Temple's bound with a proved gap for a 16-site piece of the square lattice in the Hubbard model

The sites, with one orbital each, lie on a square grid:

 1   2   3   4   5   6
 7   8       9      10
11  12  13  14  15  16

The 19 nearest-neighbour bonds are 1–2–3–4–5–6, 7–8, 11–12–13–14–15–16, 1–7, 2–8, 4–9, 6–10, 7–11, 8–12, 9–14 and 10–16. The Hamiltonian is H = −Σ tᵢⱼhᵢⱼ + U Σ nᵢ↑nᵢ↓, where hᵢⱼ = Σσ (c†ᵢσ cⱼσ + h.c.) hops along a bond. The hopping tᵢⱼ is 0.5 on 7–8, and 1 on the other bonds, with U = 3.

With four electrons and total spin 0, this finite lattice model has 5,440 multiplets, with energies E₀ ≤ E₁ ≤ …. We bound E₀ from both sides, using only products of the Hamiltonian with vectors.

Bounds are rounded outwards: lower ones (including Temple's ρ) down, and upper ones (the mean energies) up. Differences and percentages come from the printed numbers.

Temple's inequality says that a state with mean energy m and variance σ² gives E₀ ≥ m − σ²/(ρ − m), provided that m < ρ ≤ E₁. It follows from ⟨(H − E₀)(H − ρ)⟩ ≥ 0. A Ritz value for E₁ is an upper bound, so it can't serve as ρ. But the repulsion is positive, so no level Eⱼ falls as U grows, and at U = 0 all are known. The one-electron levels are ±2.4262, ±2.0671, ±1.8019, ±1.5410, ±1.2470, ±0.8460, ±0.4450 and 0 (twice). Listing their occupations from the lowest up, the free singlets begin:

level | occupations | energy
E₀ | 22 | −8.9866
E₁ | 211 | −8.7214
E₂ | 2101 | −8.4605
E₃ | 202 | −8.4562
E₄ | 121 | −8.3623
E₅ | 2011 | −8.1953

The free E₁ gives ρ = −8.722, but at U = 3 the best trial state has m = −8.531747, which is above it. So start from E₄ ≥ −8.363 and raise U in steps, with the start and the steps planned from the numerical low spectrum up to the final U. Eⱼ ≥ x means that at most j levels lie below x, so finding i of them in a window under x leaves at most j − i below the window, there and at all larger U. Residuals verify each value to 10⁻⁴ (0.06 s in all, without the planning).

U | known | eigenvalues found below that | conclusion
0.25 | E₄ ≥ −8.363 | −8.3740, −8.3882 | E₂ ≥ −8.389
1.3 | E₂ ≥ −8.389 | −8.3940 | E₁ ≥ −8.395

So ρ = −8.395 is valid at U = 3, whereas such a chain from E₂ is estimated to end near −8.47. The trial states are Lanczos vectors grown from the free ground singlet, which has Σ⟨nᵢ↑nᵢ↓⟩ = 2×0.0148 + 2×0.0283 + 2×0.0049 + 2×0.0301 + 2×0.0108 + 2×0.0061 + 0.0257 + 0.0360 + 0.0217 + 0.0051 = 0.2785, and so m ≈ −8.9866 + 3×0.2785. The tridiagonal matrix begins with −8.15, −0.77, −1.09, 4.50, 0.19 on its diagonal and 1.46, 2.98, 5.39, 5.09 beside it. Lehmann's bound is Temple's for the vector of the same Krylov space that makes it highest. Widths are shares of the 0.381 that m gains in all.

Lanczos steps | m ≥ E₀ | σ² | ρ − m | Temple | width | Lehmann | width
0 | −8.151 | 2.13 | −0.244 | no bound | – | no bound | –
1 | −8.429 | 0.311 | 0.034 | −17.6 | 2407% | −17.0 | 2250%
2 | −8.478 | 0.224 | 0.083 | −11.18 | 709% | −10.15 | 439%
3 | −8.504 | 0.0799 | 0.109 | −9.24 | 193% | −8.97 | 122%
4 | −8.518 | 0.0489 | 0.123 | −8.92 | 106% | −8.73 | 56%
6 | −8.5285 | 0.00984 | 0.1335 | −8.603 | 20% | −8.568 | 10%
8 | −8.5308 | 0.00263 | 0.1358 | −8.551 | 5.3% | −8.5401 | 2.4%
10 | −8.531508 | 0.000832 | 0.136508 | −8.5377 | 1.6% | −8.5341 | 0.68%
12 | −8.53169 | 0.000209 | 0.13669 | −8.5333 | 0.42% | −8.53239 | 0.18%
15 | −8.531747 | 0.000019 | 0.136747 | −8.53189 | 0.038% | −8.531824 | 0.020%

Taking E₀ ≈ −8.531747, after six steps the upper bound is off by 0.0032 and Temple's by 0.071. The inequality allows the admixed states to sit at ρ, 0.137 above E₀, while their typical excitation energy σ²/(m − E₀) is 0.00984/0.0032 ≈ 3.1. The numerical E₁ ≈ −8.166 in place of ρ would narrow Temple's last bracket by a factor of 2.67. Temple's last bound is −8.53189, and Lehmann's best gives −8.531824 ≤ E₀ ≤ −8.531747. This singlet is nondegenerate, with the next at least 0.136747 higher.